A one-dimensional cluster ABC with contact forces

The real line holds one particle A of mass 2, one particle B of mass 1 and one particle C of mass 2. H = Σpᵢ²/2mᵢ + Σgᵢⱼδ(xᵢ − xⱼ) over three pairs (ħ = 1), where g(AB) = −4, g(AC) = −3 and g(BC) = 0. Is ABC stable, and where is the bottom E of its spectrum?

Decimal bounds, including those on the margin of stability, are rounded outwards (lower ones down, upper ones up). Percentages come from the printed bounds.

A pair of reduced mass μ has the cusp exp(−κ|x|), with κ = −μg: κ(AB) = 4 × 2/3 = 8/3, κ(AC) = 3 × 1 = 3 and κ(BC) = 0 × 2/3 = 0. So AB is bound at −½ × 8/3 × 4 = −16/3 and AC is bound at −½ × 3 × 3 = −9/2.

Hall–Post: the internal kinetic energy is the sum of the pairs' relative ones with weights (mᵢ + mⱼ)/5, and each weight divides that pair's energy. That gives E ≥ −(16/3)/(3/5) − (9/2)/(4/5) = −1045/72 ≥ −14.5139.

Barta: E is at least the least Hψ/ψ of any positive ψ. The product ψ of the three cusps cancels every δ, and decays in each gap at the rate a = Σκ of the pairs spanning it. With vᵢ = −∂ᵢ ln ψ/mᵢ, the three orderings up to reflection have
ordering | a | v | Hψ/ψ = −Σ½mv² | probability
ABC | 17/3, 3 | −17/6, 8/3, 3/2 | −289/36 − 32/9 − 9/4 = −83/6 | 4/17
ACB | 17/3, 8/3 | −17/6, 3/2, 8/3 | −289/36 − 9/4 − 32/9 = −83/6 | 9/34
BAC | 8/3, 3 | −8/3, −1/6, 3/2 | −32/9 − 1/36 − 9/4 = −35/6 | 1/2
The least value, in ABC and ACB, proves E ≥ −83/6 ≥ −13.8334. The probabilities go as 1/Πa, and averaging gives E ≤ −59/6 ≤ −9.8333.

The v need not be a gradient. Squaring ∂ᵢ + mᵢvᵢ proves E ≥ −max Σ½mv² whenever the separation speeds of two neighbours, before and after their exchange, add up to at least −2g: 8 for AB, 6 for AC and 0 for BC. The optimum rounds to this, with v reversed and negated in mirror images.
ordering | v | Σ½mv²
ABC | −2.45, 2.28, 1.3 | 10.2917
ACB | −2.45, 1.3, 2.28 | 10.2917
BAC | −3.52, −0.25, 2 | 10.2577
In BAC, for instance, BA has 3.27 + 4.73 = 8 with ABC and AC has 2.25 + 3.75 = 6 with BCA. Hence E ≥ −10.2917.

For an upper bound, let the rate in a gap depend freely on the two groups that it separates: a = 5.3 for A–BC, 3 for B–AC and 3.3 for C–AB.
ordering | probability | v | Σ½mv² | contacts Σga
ABC | 0.2586 | −2.65, 2, 1.65 | 11.75 | −21.2
ACB | 0.2845 | −2.65, 1.15, 3 | 12.85 | −15.9
BAC | 0.4569 | −3, −0.15, 1.65 | 7.245 | −12 − 9.9 = −21.9
The unrounded entries give E ≤ −10.0101, and sums of 3, 8 and 24 such functions give −10.0524, −10.0984 and −10.1035 (0.61 s).

Against E ≤ −10.1035, relative gaps are 44% for Hall–Post, 37% for Barta and 1.7% for the unrounded v, whose bound is −10.2783 (7 ms). Uncertified, the optimum's multipliers (and the trial state) give probability 0.394 (0.435) to BAC, 0.323 (0.303) to ACB and 0.283 (0.262) to ABC, while ⟨δ⟩ is 2.77 (2.73) for AB, 3.16 (3.10) for AC and 1.48 (1.64) for BC.

Thresholds are −16/3 for C + AB, −9/2 for B + AC and 0 for A + BC. So ABC is stable, by at least 4.7701 and at most 4.9450, against C + AB.